Thermal magnetization of the spin-½ Heisenberg antiferromagnet in a field on the CdSO₄ net at T = 12

The infinite CdSO₄ net has sites A and B in each cell (x,y,z). The bonds are A–A(0,1,0), A–B, A–B(0,0,−1), B–B(1,0,0) and their translates, where a bare letter means cell 0. Each site has Pauli matrices σ = (X, Y, Z), and H is the sum of σᵢ·σⱼ over bonds and −Zᵢ over sites. Bound ⟨Z₁⟩, where spin 1 is on A, in any equilibrium state at temperature T = 12 that has all of H's symmetries.

Bounds are rounded outwards (lower ones down, upper ones up), unless marked "about". Gaps come from the printed numbers.

In equilibrium no local operator a can lower the free energy, which gives the energy–entropy balance ⟨a†[H,a]⟩/T ≥ ⟨a†a⟩ ln(⟨a†a⟩/⟨aa†⟩). The right side is convex, and so at least its tangent (1 + t)⟨a†a⟩ − c⟨aa†⟩ whenever c ≥ eᵗ.

Number the nearby sites 2 = A(0,1,0), 3 = A(0,−1,0), 4 = B, 5 = B(0,0,−1), 6 = A(0,2,0), 7 = B(0,1,0), 8 = B(0,1,−1). Then [H, X₁] = −2iZ₁Y₂ − 2iZ₁Y₃ + 2iY₁Z₂ + 2iY₁Z₃ − 2iZ₁Y₄ + 2iY₁Z₄ − 2iZ₁Y₅ + 2iY₁Z₅ − 2iY₁ and [H, Z₁] = −2iY₁X₂ − 2iY₁X₃ + 2iX₁Y₂ + 2iX₁Y₃ − 2iY₁X₄ + 2iX₁Y₄ − 2iY₁X₅ + 2iX₁Y₅, and so on. Symmetry, with complex conjugation, reduces the averages needed below to m₁ = ⟨Z₁⟩, m₂ = ⟨X₁X₂⟩, m₃ = ⟨Z₁Z₂⟩, m₄ = ⟨X₁X₄⟩, m₅ = ⟨Z₁Z₄⟩, m₆ = ⟨Z₂Z₄⟩ and m₇ = ⟨X₂X₄⟩. Each inequality is scaled to whole numbers.

For a lower bound:
a = X₂ + iY₂ has ⟨a†a⟩ = 2 − 2m₁, ⟨aa†⟩ = 2 + 2m₁ and ⟨a†[H,a]⟩ = −4 + 20m₁ − 8m₂ − 8m₃ − 8m₄ − 8m₅, and with t = 1/2, c = 5/3 gives 12m₁ − m₂ − m₃ − m₄ − m₅ ≥ 0.
The positive operator (1 + Z₂Z₄)(1 + Z₁Z₄) gives 1 + m₃ + m₅ + m₆ ≥ 0.
The positive operator (1 − X₂X₄)(1 − Y₂Y₄) gives 1 − m₆ − 2m₇ ≥ 0.
The positive operator (1 + X₂X₄)(1 + X₁X₄) gives 1 + m₂ + m₄ + m₇ ≥ 0.
Added with weights 2, 1, 1, 2, these make 4 + 24m₁ − m₃ − m₅ ≥ 0. As no m exceeds 1 in size, m₁ ≥ −1/4.

For an upper bound:
a = X₂ − iY₂ has ⟨a†a⟩ = 2 + 2m₁, ⟨aa†⟩ = 2 − 2m₁ and ⟨a†[H,a]⟩ = 4 − 12m₁ − 8m₂ − 8m₃ − 8m₄ − 8m₅, and with t = 1/2, c = 5/3 gives 1 − 11m₁ − m₂ − m₃ − m₄ − m₅ ≥ 0.
The positive operator (1 + X₁X₃)(1 + Y₁Y₃) gives 1 + 2m₂ − m₃ ≥ 0.
The positive operator (1 − Z₃)(1 − Z₁) gives 1 − 2m₁ + m₃ ≥ 0.
The positive operator (1 − Z₄)(1 − Z₁) gives 1 − 2m₁ + m₅ ≥ 0.
Added with weights 2, 1, 3, 2, these make 8 − 32m₁ − 2m₄ ≥ 0. As no m exceeds 1 in size, m₁ ≤ 5/16, about 0.313.

Imposing this for every a on k connected sites, at 12 equally spaced t up to ±0.6875, with stationarity and positive density matrices on k + 1 sites, is a semidefinite program. Gaps are relative to the last interval's midpoint, 0.0595.
k | shapes of k sites | unknown averages | m₁ ≥ | m₁ ≤ | gap | time
1 | 1 | 5 | −0.220 | 0.291 | 859% | 0.08 s
2 | 2 | 21 | 0.008 | 0.107 | 166% | 0.3 s
3 | 3 | 160 | 0.022 | 0.097 | 126% | 5 s

At k = 3, the range is [−1.000, 1.000] without the balance inequalities, [0.008, 0.170] with only the negative t, [0.021, 0.097] with only the positive t, and [0.020, 0.097] with four t up to ±0.5625. Leaving out stationarity changes neither end by as much as 0.001. At other temperatures, with the t spaced to suit, it is [0.016, 0.022] at T = 48, [0.025, 0.046] at T = 24, [−0.035, 0.202] at T = 6 and [−0.145, 0.332] at T = 3.